Smearing bounds for a quantum plasma of two species

Point charges Z fill space on a rigid background of charge density −3/(4πr_s³), with Coulomb forces, in Hartree units. We bound the ground-state energy per particle, ε, at r_s = 0.04, 0.2, 2 and 15.

Species | Fixed share | Z | Mass | Statistics
A | 0.9 | 2 | 1 | Fermi, four flavours
B | 0.1 | 4 | 5 | Fermi, one flavour

Bounds are rounded outwards (lower ones down, upper ones up) unless marked ≈, and each species' trial energy is rounded up. Gaps come from the printed numbers.

Following Lieb and Narnhofer, smear each charge over a radius R, with a share Q(y) of it within yR. By Newton's theorem that lowers the repulsion, and with the self-energies Z²α/R added the electrostatic energy is positive. Here α = (1 + ∫₀¹Q²/y² dy)/2. The background costs ZβR²/(2r_s³) more, with β = ∫₀¹y² dQ. The best R = r_s∛(Zα/β) bounds the potential energy by −cZ^(5/3)/r_s, where c = (3/2)∛(α²β).

(a) The density ∝ (1 + y²)(1 − y⁴)/y² has Q = (105/104)y + (35/104)y³ − (21/104)y⁵ − (15/104)y⁷, so Q²/y² = 11025/10816 + (3675/5408)y² − (245/832)y⁴ − (1155/2704)y⁶ − (609/10816)y⁸ + (315/5408)y¹⁰ + (225/10816)y¹². Then 2α = 1 + 11025/10816 + 1225/5408 − 49/832 − 165/2704 − 203/32448 + 315/59488 + 225/140608 = 154178/72501, and β = 35/104 + 21/104 − 15/104 − 35/312 = 11/39. So ∛(α/β) = 1.556 and c ≤ 1.0248.

(b) The density ∝ y(1 + y²)(1 − y³) has Q = (63/41)y⁴ + (42/41)y⁶ − (36/41)y⁷ − (28/41)y⁹, so Q²/y² = (3969/1681)y⁶ + (5292/1681)y⁸ − (4536/1681)y⁹ + (1764/1681)y¹⁰ − (6552/1681)y¹¹ + (1296/1681)y¹² − (2352/1681)y¹³ + (2016/1681)y¹⁴ + (784/1681)y¹⁶. Then 2α = 1 + 567/1681 + 588/1681 − 2268/8405 + 1764/18491 − 546/1681 + 1296/21853 − 168/1681 + 672/8405 + 784/28577 = 25634574/20432555, and β = 42/41 + 63/82 − 28/41 − 252/451 = 497/902. So ∛(α/β) = 1.044 and c ≤ 0.9012.

(c) The density ∝ y(1 + 5y²)(1 − y²) has Q = (6/7)y⁴ + (16/7)y⁶ − (15/7)y⁸, so Q²/y² = (36/49)y⁶ + (192/49)y⁸ + (76/49)y¹⁰ − (480/49)y¹² + (225/49)y¹⁴. Then 2α = 1 + 36/343 + 64/147 + 76/539 − 480/637 + 15/49 = 181568/147147, and β = 4/7 + 12/7 − 12/7 = 4/7. So ∛(α/β) = 1.026 and c ≤ 0.9021.

The uniform ball has α = β = 3/5 and c = 9/10, the best of these. Here ⟨Z^(5/3)⟩ = 0.9 × 3.17480 + 0.1 × 10.0794 = 3.86526, which one radius for all would raise to ∛(⟨Z²⟩²⟨Z⟩) = ∛(5.2² × 2.2) = 3.90370. Ideal Fermi seas bound the kinetic energy by (0.9 × 0.383592 + 0.1 × 0.0446798)/r_s² ≈ 0.349701/r_s². From above, fermions take the best of a Fermi sea, a polarized one and a polarized determinant of Gaussians on a bcc lattice. The species are either mixed but independent, or apart in neutral domains, and the table has each one's energy per particle.

r_s | 0.04 | 0.2 | 2 | 15
ε ≥, uniform balls of one radius | 130.72 | −8.83 | −1.670 | −0.2327
ε ≥, (a) | 119.53 | −11.07 | −1.894 | −0.2626
ε ≥, (b) | 131.47 | −8.68 | −1.655 | −0.2307
ε ≥, (c) | 131.39 | −8.70 | −1.657 | −0.2310
ε ≥, uniform balls with R ∝ ∛Z | 131.59 | −8.66 | −1.652 | −0.2304
A mixed | 212.75 (sea) | 4.20 (sea) | −0.657 (crystal) | −0.1442 (crystal)
B mixed | −56.84 (crystal) | −19.18 (crystal) | −2.355 (crystal) | −0.3308 (crystal)
ε ≤, mixed | 185.80 | 1.87 | −0.826 | −0.1628
A apart | 245.20 (sea) | 5.19 (sea) | −0.678 (crystal) | −0.1529 (crystal)
B apart | −58.44 (sea) | −30.16 (crystal) | −4.040 (crystal) | −0.5789 (crystal)
ε ≤, apart | 214.84 | 1.66 | −1.014 | −0.1955
best gap/(0.9⟨Z^(5/3)⟩/r_s) | 62% | 59% | 37% | 15%